3-state Potts model on the cubic lattice of linked octahedra, with J₁, J₂, J₃, J₄ and J₅

The infinite cubic lattice of linked octahedra consists of the integer points (x, y, z) with exactly two coordinates divisible by 3, with metric R² = x² + y² + z². Each site has one of 3 colours s, and H = Σ J δ(sᵢ, sⱼ), counting each pair once, with couplings labelled by symmetry class.

class | R² | example | pairs per site
1 | 1 | (1,0,0) to (2,0,0) | 1/2
2 | 2 | (1,0,0) to (0,1,0) | 2
3 | 4 | (−1,0,0) to (1,0,0) | 1/2
4 | 5 | (2,0,0) to (0,1,0) | 4
5 | 8 | (2,0,0) to (0,2,0) | 2

Bound the ground-state energy per site, E₀, for (J₁, J₂, J₃, J₄, J₅) = (5, 2, 1, −1, −1), (3, −2, 1, 1, 1) and (−5, −3, 1, 1, 1).

With spatial averages P = ⟨δ(sᵢ, sⱼ)⟩, the energy per site is E = (1/2)J₁P₁ + 2J₂P₂ + (1/2)J₃P₃ + 4J₄P₄ + 2J₅P₅. An inequality that holds in every state of a small cluster can be averaged over all the cluster's symmetry images. That makes it a linear constraint on these moments in any configuration, periodic or not. Below, a, b, c, … are the values on a cluster's sites, in order, and brackets give the classes of their pairs. Each step adds a constraint that the last optimum violates, and minimizes E again. The steps were picked from a wider search, with the final certificate known.

For (5, 2, 1, −1, −1), E = (5/2)P₁ + 4P₂ + (1/2)P₃ − 4P₄ − 2P₅. Term by term, E ≥ −6 at the moments (P₁, P₂, P₃, P₄, P₅) = (0, 0, 0, 1, 1).
On the triangle a (2,0,0), b (0,1,0), c (0,0,1) [bc in class 2; ab, ac in 4], weights −1, 1, 1 give ⟨Σ N²⟩ = 3 + 2P₂ − 4P₄ ≥ 1, or L₁ = 1 + P₂ − 2P₄ ≥ 0. Here N is the total weight of the sites of one colour, and 3 integers with a given sum have the least Σ N² when as equal as possible. It was −1 at the last optimum; now linear programming gives E ≥ −4 at (0, 0, 0, 1/2, 1).
On the triangle a (1,0,0), b (2,0,0), c (0,2,0) [ab in 1; ac in 4; bc in 5], weights 1, 1, −1 give ⟨Σ N²⟩ = 3 + 2P₁ − 2P₄ − 2P₅ ≥ 1, or L₂ = 1 + P₁ − P₄ − P₅ ≥ 0. It was −1/2; now E ≥ −3 at (0, 0, 0, 1/2, 1/2).
On the tetrahedron a (−1,0,0), b (1,0,0), c (0,1,0), d (0,0,1) [ac, ad, bc, bd, cd in 2; ab in 3], unit weights give ⟨Σ N²⟩ = 4 + 10P₂ + 2P₃ ≥ 4+1+1, or L₃ = −1 + 5P₂ + P₃ ≥ 0. It was −1; now E ≥ −5/2 at (0, 0, 1, 1/2, 1/2).
On a (1,0,0), b (2,0,0), c (0,1,0), d (0,2,0), e (0,0,2), with [ab] for δ(a, b), add these lines, whose means follow the arrows:
  2([ab] + [cd]) → 4P₁
  2[ac] → 2P₂
  −2([ae] + [ce]) → −4P₄
  −([bd] + [be] + [de]) → −3P₅
Over 3⁵ states the least sum is −3, so L₄ = 3 + 4P₁ + 2P₂ − 4P₄ − 3P₅ ≥ 0. It was −1/2; now E ≥ −23/10 at (1/5, 1/5, 0, 3/5, 3/5).
On (−1,0,0), (1,0,0), (0,2,0) [ab in 3; ac, bc in 4], weights 1, 1, −1 give ⟨Σ N²⟩ = 3 + 2P₃ − 4P₄ ≥ 1, or L₅ = 1 + P₃ − 2P₄ ≥ 0. It was −1/5; now E ≥ −55/24 at (1/4, 1/6, 1/6, 7/12, 2/3).
On a (0,−1,0), b (−1,0,0), c (1,0,0), d (0,1,0), e (0,0,1) [ab, ac, ae, bd, be, cd, ce, de in 2; ad, bc in 3], unit weights give ⟨Σ N²⟩ = 5 + 16P₂ + 4P₃ ≥ 4+4+1, or L₆ = −1 + 4P₂ + P₃ ≥ 0. It was −1/6; now E ≥ −9/4 at (1/2, 0, 1, 1/2, 1).
On a (0,0,−1), b (0,−1,0), c (1,0,0), d (2,0,0), e (0,1,0), f (0,0,1) [cd in 1; ab, ac, ae, bc, bf, ce, cf, ef in 2; af, be in 3; ad, bd, de, df in 4], weights 1, 1, 1, −1, 1, 1 give ⟨Σ N²⟩ = 6 − 2P₁ + 16P₂ + 4P₃ − 8P₄ ≥ 4+1+1, or L₇ = −P₁ + 8P₂ + 2P₃ − 4P₄ ≥ 0. It was −1/2; now E ≥ −13/6 at (0, 0, 1, 1/2, 1/3).
The certificate is E + 13/6 = (1/3)L₁ + (2/3)L₄ + (1/6)L₆ + (1/6)L₇ + (1/3)P₂, in which no term is negative. From above, a search of periodic cells suggests colour 1 at (0,1,−3), (0,0,−1), (0,0,1), (0,3,1), (−1,0,3), (1,0,3), (0,2,3), (0,0,5); colour 2 at (1,0,−3), (0,−1,0), (2,0,0), (0,1,0), (1,3,0), (0,0,2), (2,0,3), (0,0,4); otherwise colour 3, with periods (3,3,0), (3,−3,0), (3,0,6) (24-site cell). Per cell 0 of 12, 0 of 48, 12 of 12, 48 of 96 and 16 of 48 pairs are alike, which matches the optimum, so E₀ = −13/6.
Relative to the ordering energy (a uniformly random configuration’s energy minus this one’s), 1/3 + 13/6 = 5/2, the gap went 153%, 73%, 33%, 13%, 5.3%, 5.0%, 3.3%, 0, and dropping one constraint reopens it to 13% (L₄) or 3.3% (L₇). Dropping just L₁ or L₆ costs nothing. For general couplings the multipliers are (3J₁ − 6J₄ + 20J₅)/3 on L₁, −2J₅/3 on L₄, (6J₁ + 3J₃ + 32J₅)/6 on L₆, (−3J₁ − 16J₅)/6 on L₇ and (6J₂ + 6J₄ − 3J₁ − 6J₃ − 16J₅)/3 on P₂. Varying J₅ alone, the proof holds for −33/32 ≤ J₅ ≤ −15/16.

For (3, −2, 1, 1, 1), E = (3/2)P₁ − 4P₂ + (1/2)P₃ + 4P₄ + 2P₅. With L₁ to L₇, E ≥ −4 at (0, 1, 0, 0, 0).
On (−1,0,0), (1,0,0), (0,1,0) [ac, bc in 2; ab in 3], weights 1, 1, −1 give ⟨Σ N²⟩ = 3 − 4P₂ + 2P₃ ≥ 1, or L₈ = 1 − 2P₂ + P₃ ≥ 0. It was −1; now E ≥ −7/2 at (0, 1, 1, 0, 0).
On the tetrahedron a (1,0,0), b (2,0,0), c (0,2,0), d (0,0,2) [ab in 1; ac, ad in 4; bc, bd, cd in 5], unit weights give ⟨Σ N²⟩ = 4 + 2P₁ + 4P₄ + 6P₅ ≥ 4+1+1, or L₉ = −1 + P₁ + 2P₄ + 3P₅ ≥ 0. It was −1; now E ≥ −17/6 at (0, 1, 1, 0, 1/3).
On a (1,0,0), b (0,1,0), c (3,1,0), d (0,2,0), e (3,2,0) [bd, ce in 1; ab in 2; ac, ad in 4; ae in 5; bc, de in a further class 6, with R² = 9; be, cd in a further class 7, with R² = 10], weights 2, −1, 1, 1, 1 give ⟨Σ N²⟩ = 8 − 4P₂ + 8P₄ + 4P₅ ≥ 4+1+1, or L₁₀ = 1 − 2P₂ + 4P₄ + 2P₅ ≥ 0. It was −1/3; now E ≥ −5/2 at (0, 1, 1, 0, 1/2).
The certificate is E + 5/2 = (1/2)L₈ + L₁₀ + (3/2)P₁ + (1 − P₂). Take colour 1 where x + y − z ≡ 1, 8 mod 9; colour 2 for 2, 4; otherwise colour 3 (18-site cell). Per cell 0 of 9, 36 of 36, 9 of 9, 0 of 72 and 18 of 36 pairs are alike, which matches the optimum, so E₀ = −5/2.
Relative to the ordering energy, 4/3 + 5/2 = 23/6, the gap went 39%, 26%, 8.7%, 0, and dropping one constraint reopens it to 13% (L₈) or 8.7% (L₁₀). The simpler choice of colour 1 where x + y + z ≡ 0 mod 2; otherwise colour 2 (12-site cell) has moments (0, 1, 1, 0, 1), so the certificate's nonzero term is L₁₀ = 1, and it lies 1 above the lower bound.

For (−5, −3, 1, 1, 1), E = −(5/2)P₁ − 6P₂ + (1/2)P₃ + 4P₄ + 2P₅. With L₁ to L₁₀, E ≥ −7 at (1, 1, 1, 0, 1/2).
On (1,0,0), (2,0,0), (0,1,0) [ab in 1; ac in 2; bc in 4], weights −1, 1, 1 give ⟨Σ N²⟩ = 3 − 2P₁ − 2P₂ + 2P₄ ≥ 1, or L₁₁ = 1 − P₁ − P₂ + P₄ ≥ 0. It was −1; now E ≥ −5 at (1/3, 1, 1, 1/3, 0).
On the tetrahedron a (2,0,0), b (1,3,0), c (0,0,2), d (3,2,3) [ac in 5; ab in 7; ad, bc, bd, cd in a further class 10, with R² = 14], unit weights give ⟨Σ N²⟩ = 4 + 2P₅ + 2P₇ + 8P₁₀ ≥ 4+1+1, or −1 + P₅ + P₇ + 4P₁₀ ≥ 0. On a (0,0,−1), b (1,0,0), c (0,1,0), d (3,2,0), e (0,0,1) [ab, ac, bc, be, ce in 2; ae in 3; bd in 5; cd in 7; ad, de in 10], weights −1, 1, 1, 1, −1 give ⟨Σ N²⟩ = 5 − 6P₂ + 2P₃ + 2P₅ + 2P₇ − 4P₁₀ ≥ 1, or 2 − 3P₂ + P₃ + P₅ + P₇ − 2P₁₀ ≥ 0. On a (2,0,0), b (3,1,0), c (0,2,0), d (1,3,0), e (0,0,2) [ab, cd in 2; ac, ae, bd, ce in 5; ad, bc in 7; be, de in 10], weights 1, −1, 1, −1, 1 give ⟨Σ N²⟩ = 5 − 4P₂ + 8P₅ − 4P₇ − 4P₁₀ ≥ 1, or 1 − P₂ + 2P₅ − P₇ − P₁₀ ≥ 0. Adding these three with weights 1, 1 and 2 cancels P₇ and P₁₀ and leaves L₁₂ = 3 − 5P₂ + P₃ + 6P₅ ≥ 0. It was −1; now E ≥ −59/12 at (1/6, 1, 1, 1/6, 1/6).
The certificate is E + 59/12 = (5/12)L₈ + (1/2)L₉ + 3L₁₁ + (1/12)L₁₂ + (7/4)(1 − P₂). Take colour 1 at (0,0,−1), (0,−1,0), (−1,0,0), (1,0,0), (0,1,0), (0,0,1); colour 2 at (2,0,0), (4,0,0), (3,1,0), (3,0,1), (0,3,2), (0,2,3); otherwise colour 3, with periods (3,3,3), (3,−3,3), (−3,3,3) (24-site cell). Per cell 2 of 12, 48 of 48, 12 of 12, 16 of 96 and 8 of 48 pairs are alike, which matches the optimum, so E₀ = −59/12.
Relative to the ordering energy, −2/3 + 59/12 = 17/4, the gap went 49%, 2.0%, 0, and dropping one constraint reopens it to 6.9% (L₈), 49% (L₁₁) or 2.0% (L₁₂). Dropping just L₉ costs nothing. For general couplings the multipliers are (J₁ + 6J₃ + 8J₄ − 4J₅)/12 on L₈, (J₁ + 8J₄)/6 on L₉, (4J₄ − J₁)/3 on L₁₁, (4J₅ − J₁ − 8J₄)/12 on L₁₂ and (7J₁ − 24J₂ − 12J₃ + 8J₄ − 12J₅)/12 on (1 − P₂). Varying J₅ alone, the proof holds for 3/4 ≤ J₅ ≤ 9/4.

The searches whose results were kept took 0.2 s.